A bulk donor with spin–orbit coupling along one axis, in a Zeeman field

In effective atomic units, H = ½p² + 0.6σ_yp_z − ½σ_z − 1/r, with Pauli matrices σ. Enclose E, the lowest level with L_z = m = 1 and odd parity under z → −z combined with σ_z, in the 3D continuum.

Bounds are rounded outwards (lower ones down, upper ones up), and each ε up to which W ≥ 0 is proved is rounded down. Gaps and percentages come from the printed numbers.

Without the attraction, H₀ has the lowest band ½p² − √((0.6p_z)² + 0.5²). At its minimum the spin lies along the field, and the energy is E₀ = −0.5.

Absorbing the coupling into a matrix gauge field costs at most 0.36/2, so the diamagnetic inequality at m = 1 gives E ≥ −0.125 − 0.18 − 0.5 = −0.805. Giving 0.26p² to the attraction puts its lowest level in this sector, n = 2, at −0.125/0.52. Then the band of H₀ − 0.26p² starts at −0.6²/0.96 − 0.48·0.5²/0.72 = −13/24. Together, E ≥ −0.78206. From above, the trial function r e^(−λr) with nℓ, spin = 2p, ↓ has ⟨H⟩ = 0.5λ² − 0.5λ + 0.5, and λ = 0.5 gives E ≤ 0.375.

To prove E ≥ ε, show that H − ε has no negative eigenvalue. For a share t of the kinetic energy, write H − ε = [t(p² + λ²)/2 − 1/r] + W. The bracket is diagonal in the Sturmians, which are Coulomb functions with the common exponent λ and ⟨1/r⟩ = 1. Its entries are tλn − 1, with n = radial nodes + ℓ + 1, so only the first few are negative. If W ≥ 0, then W ≥ WP(PWP)⁻¹PW for any projector P (Aronszajn), and with P on a few Sturmians that leaves a finite matrix. For one function φ, with w = ⟨s, Wφ⟩ on each Sturmian s, the determinant changes sign, so that one negative eigenvalue is lifted, if ⟨φ, Wφ⟩ + Σw²/(tλn − 1) < 0. Sturmians left out of a table have w = 0.

Take t = 0.44, λ = 0.8 and ε = −0.657. Then the band of H₀ − 0.22p² starts at −0.6²/1.12 − 0.56·0.5²/0.72 = −65/126. That is at least ε + tλ²/2 = −0.5162, so W ≥ 0. For the single Sturmian φ with nℓ, spin = 2p, ↓,
  Wφ = [0.896/r + 0.337 + 0.6σ_yp_z − ½σ_z]φ.
The table has each operator's element between s and φ at λ = 1. By scaling, w is their sum with the weights 0.337/0.8 = 0.42125, 0.6 and −0.5/0.8 = −0.625, plus 0.896 for s = φ.
s (nℓ, spin) | overlap | σ_yp_z | σ_z | w | tλn − 1 | w²/(tλn − 1)
2p, ↓ | 2 | 0 | −2 | 2.989 | −0.296 | −30.18
3p, ↓ | −1 | 0 | 1 | −1.046 | 0.056 | 19.54
3d, ↑ | 0 | 1 | 0 | 0.6000 | 0.056 | 6.429
The last column and ⟨φ, Wφ⟩ = 2.989 add up to −1.2 < 0. That lifts the bracket's only negative entry, so E ≥ −0.657.

Now P takes all Sturmians with n ≤ N. The upper bound is Rayleigh–Ritz's in the same shells, with its own λ, and both are checked in interval arithmetic.
N | functions | λ | t | lower | upper | gap/binding | seconds, given λ
2 | 1 | 0.75 | 0.47 | −0.66 | 0.38 | 12 | 0.008
3 | 3 | 0.7 | 0.45 | −0.629 | −0.565 | 0.76 | 0.009
4 | 6 | 0.6 | 0.425 | −0.5896 | −0.5790 | 0.13 | 0.01
6 | 15 | 0.6 | 0.41 | −0.58410 | −0.58359 | 0.0061 | 0.009
8 | 28 | 0.6 | 0.41 | −0.5838965 | −0.583875 | 2.6e-4 | 0.01
11 | 55 | 0.6 | 0.41 | −0.58388845 | −0.583888244 | 2.5e-6 | 0.01
15 | 105 | 0.6 | 0.41 | −0.58388832471 | −0.58388832450 | 2.5e-9 | 0.02
The binding energy obeys 0.08388832450 ≤ E₀ − E ≤ 0.08388832471, and relative gaps use its lower end. The earlier lower bounds fall short of the best upper one by 264% (diamagnetic inequality), 236% (shared kinetic energy) and 87% (one-function projection).

Perturbation theory from −1/8 adds 0.5 at first order, and −0.18 (ℓ = 2) at second order. Its total, 0.195, is above the best upper bound by 928% of the binding energy.

Keeping only the lowest angular momenta, at N = 8 and the same λ, with t searched afresh:
max ℓ | its weight in ψ at N = 15 (uncertified) | lower | upper
1 | 0.0165 | −0.68 | 0.38
2 | 0.8933 | −0.639 | −0.565
3 | 0.0239 | −0.5897 | −0.5791
4 | 0.0619 | −0.5874 | −0.5826
5 | 0.0018 | −0.58407 | −0.58360

At N = 8 and λ = 0.6, a small t leaves more Sturmians with tλn < 1, and a large t makes W ≥ 0 fail sooner:
t | 1/(tλ) | W ≥ 0 is proved up to ε = | lower
0.04 | 41.7 | −0.50720 | none found
0.1 | 16.7 | −0.51800 | none found
0.2 | 8.33 | −0.53600 | −0.5890
0.41 | 4.07 | −0.58375 | −0.5838965
0.7 | 2.38 | −0.83017 | −0.831

The best Ritz function's moments (uncertified), with the first trial's in brackets, are ⟨1/r⟩ ≈ 0.162 (0.250), ⟨r⟩ ≈ 7.21 (5.00), ⟨σ_yp_z⟩ ≈ −0.150 (0) and ⟨σ_z⟩ ≈ 0.916 (−1.00).

Other levels, bounded the same way:
sector | level | lower | upper | level − E ≥ | ≤
m = 0, even parity | 1 | −1.073183 | −1.073182 | −0.489295 | −0.489293
m = 0, odd parity | 1 | −0.731280 | −0.731277 | −0.147392 | −0.147388
m = 1, even parity | 1 | −0.646319 | −0.646317 | −0.062431 | −0.062428

The sector's lowest level of H + gσ_z is concave in g, and its slope is the mean ⟨σ_z⟩. So the chords between lower bounds at ±g and E ≤ −0.58388832450 enclose that mean.
g | lower at g | lower at −g | mean ≥ | ≤
0.1 | −0.49518421489 | −0.67724752541 | 0.887 | 0.934
0.01 | −0.57475569331 | −0.59306559092 | 0.9132 | 0.9178
0.002 | −0.58205812933 | −0.58572030477 | 0.91509 | 0.91600